⁵¹Mn in the d3/2–f7/2 shell model with a surface delta force, spin 7/2

⁵¹Mn is modelled as nine protons and ten neutrons outside an inert ³²S core, in the finite basis of the orbits 0d3/2 and 0f7/2 at ε = 0 and 2.9 MeV. They interact only through the surface delta force −4πA δ(Ω₁₂), with all radial integrals set to 1 and A = 0.4 MeV for pairs of isospin 0 and 0.6 MeV for isospin 1. Bound E, the lowest of the 197 levels with spin I = 7/2 and either parity.

Bounds are rounded outwards (lower ones down, upper ones up). Gaps come from the printed numbers.

Diagonal elements of the interaction V, in MeV:
d3/2–d3/2, J = 0…3: −1.20, −0.48, −0.24, −0.48
d3/2–f7/2, J = 2…5: −1.37, −0.46, −0.30, −0.58 (T = 0) and 0, −0.23, 0, −0.73 (T = 1)
f7/2–f7/2, J = 0…7: −2.40, −0.84, −0.57, −0.39, −0.28, −0.38, −0.14, −0.65
Between J = 0 pairs in d3/2, f7/2, V ≈ [−1.20, −1.70; −1.70, −2.40].

Average over all determinants of protons (d3/2)⁴ (f7/2)⁵, neutrons (d3/2)⁴ (f7/2)⁶. Pair counts times means of the unrounded V, isospin 0 then 1, are 10·(−0.480) + 18·(−0.400) for d3/2–d3/2, 22·(−0.600) + 66·(−0.300) for d3/2–f7/2 and 16.875·(−0.533) + 38.125·(−0.343) for f7/2–f7/2. With Σε = 31.9, this centroid, taken without regard to spin, is −35.17.

H is the sum over 171 pairs of V + (ε₁ + ε₂)/18, whose lowest eigenvalues, with their (J, T), are at least −3.392 (0⁺, 1), −1.211 (2⁻, 0), −1.051 (1⁺, 0) and −0.615 (2⁺, 1). So E ≥ 171·(−3.392) ≥ −580.04. By Sasaki's bound one pair state holds at most (19 − 1)/2 = 9 pairs, so filling the multiplets gives E ≥ 27·(−3.392) + 45·(−1.211) + 27·(−1.051) + 72·(−0.615) ≥ −218.74.

Minimizing ⟨H⟩ over two-body density matrices that obey necessary conditions gives a lower bound. Coupled to good angular momentum, the matrix has 24 entries, with ⟨I²⟩ = 63/4 (which fixes the spin only on average) and ⟨T²⟩ ≥ 3/4. D, Q and G require ⟨O†O⟩ ≥ 0 for O = aa, a†a† and a†a, and T1 and T2 require ⟨O†O + OO†⟩ ≥ 0 for a†a†a† and a†a†a, in blocks labelled by the rank, parity and isospin of O. Where a row's optimum clearly violates a block not yet imposed, one is named.
conditions | blocks, largest size | E ≥ | gap | violated eigenvalue | time
D | 16, 2 | −344.49 | 6239% | G(1⁺, 0): −17 | 20 ms
DQ | 32, 2 | −52.92 | 264% | G(1⁺, 1): −0.31 | 30 ms
DG | 40, 2 | −43.26 | 66% | Q(5⁺, 0): −0.19 | 40 ms
DQG | 56, 2 | −42.44 | 49% | T2(9/2⁻, 1/2): −0.082 | 50 ms
+T1 | 89, 7 | −42.44 | 49% | T2(9/2⁻, 1/2): −0.082 | 0.1 s
+T2 | 128, 20 | −41.24 | 24% | – | 0.3 s
From above, diagonalization in the better parity sector (497 states, 0.2 s) gives −40.05. So −41.24 ≤ E ≤ −40.05 MeV, with the lower bound from the +T2 row, whose own certificate isn't printed. Gaps to that upper bound are shares of 4.88 MeV, the trial state's gain below the centroid.

In the trial state, the DQG certificate's squares make up its gap of 2.39 MeV (G 78%, Q 22%). Of its 24 G blocks, these matter most. Listed, from unrounded values, are the lowest eigenvalue at the DQ optimum, the MeV lost if the block is dropped, its squares' value in the trial state, and the main transitions in its leading square.
block | eigenvalue | loss | value | transitions
(3⁺, 0) | −0.31 | 0.73 | 0.35 | 66% f7/2→f7/2, 34% d3/2→d3/2
(5⁺, 0) | −0.28 | 0.68 | 0.34 | 100% f7/2→f7/2
(5⁻, 0) | −0.30 | 0.24 | 0.18 | 80% f7/2→d3/2, 20% d3/2→f7/2
(7⁺, 0) | −0.29 | 0.19 | 0.32 | 100% f7/2→f7/2
(1⁺, 1) | −0.31 | 0.10 | 0.52 | 72% f7/2→f7/2, 28% d3/2→d3/2
(1⁺, 0) | −0.31 | 0.084 | 0.03 | 93% d3/2→d3/2, 7% f7/2→f7/2
(2⁻, 0) | −0.30 | 0.078 | 0.06 | 87% f7/2→d3/2, 13% d3/2→f7/2
(4⁻, 0) | −0.30 | 0.015 | 0.04 | 86% f7/2→d3/2, 14% d3/2→f7/2

The orbits' occupations (uncertified), and the number of pairs in the fullest J = 0 isotriplet:
optimum | d3/2 | f7/2 | pairs
DQ | 7.19 | 11.81 | 7.74
DQG | 7.55 | 11.45 | 4.02
+T1 | 7.55 | 11.45 | 4.02
+T2 | 7.66 | 11.34 | 3.78
diagonalization | 7.77 | 11.23 | 3.43

The lowest level of each of these spins, with the same H, has these two lower bounds and upper bound:
I | DQG | +T2 | E ≤
1/2 | −42.68 | −41.68 | −37.12
3/2 | −42.63 | −41.60 | −38.45
5/2 | −42.55 | −41.46 | −38.84
7/2 | −42.44 | −41.24 | −40.05
9/2 | −42.27 | −40.96 | −38.19
11/2 | −42.05 | −40.60 | −38.30
13/2 | −41.76 | −40.18 | −37.19
These figures can't order I = 1/2, 3/2, 5/2, 9/2, 11/2 or 13/2 against I = 7/2.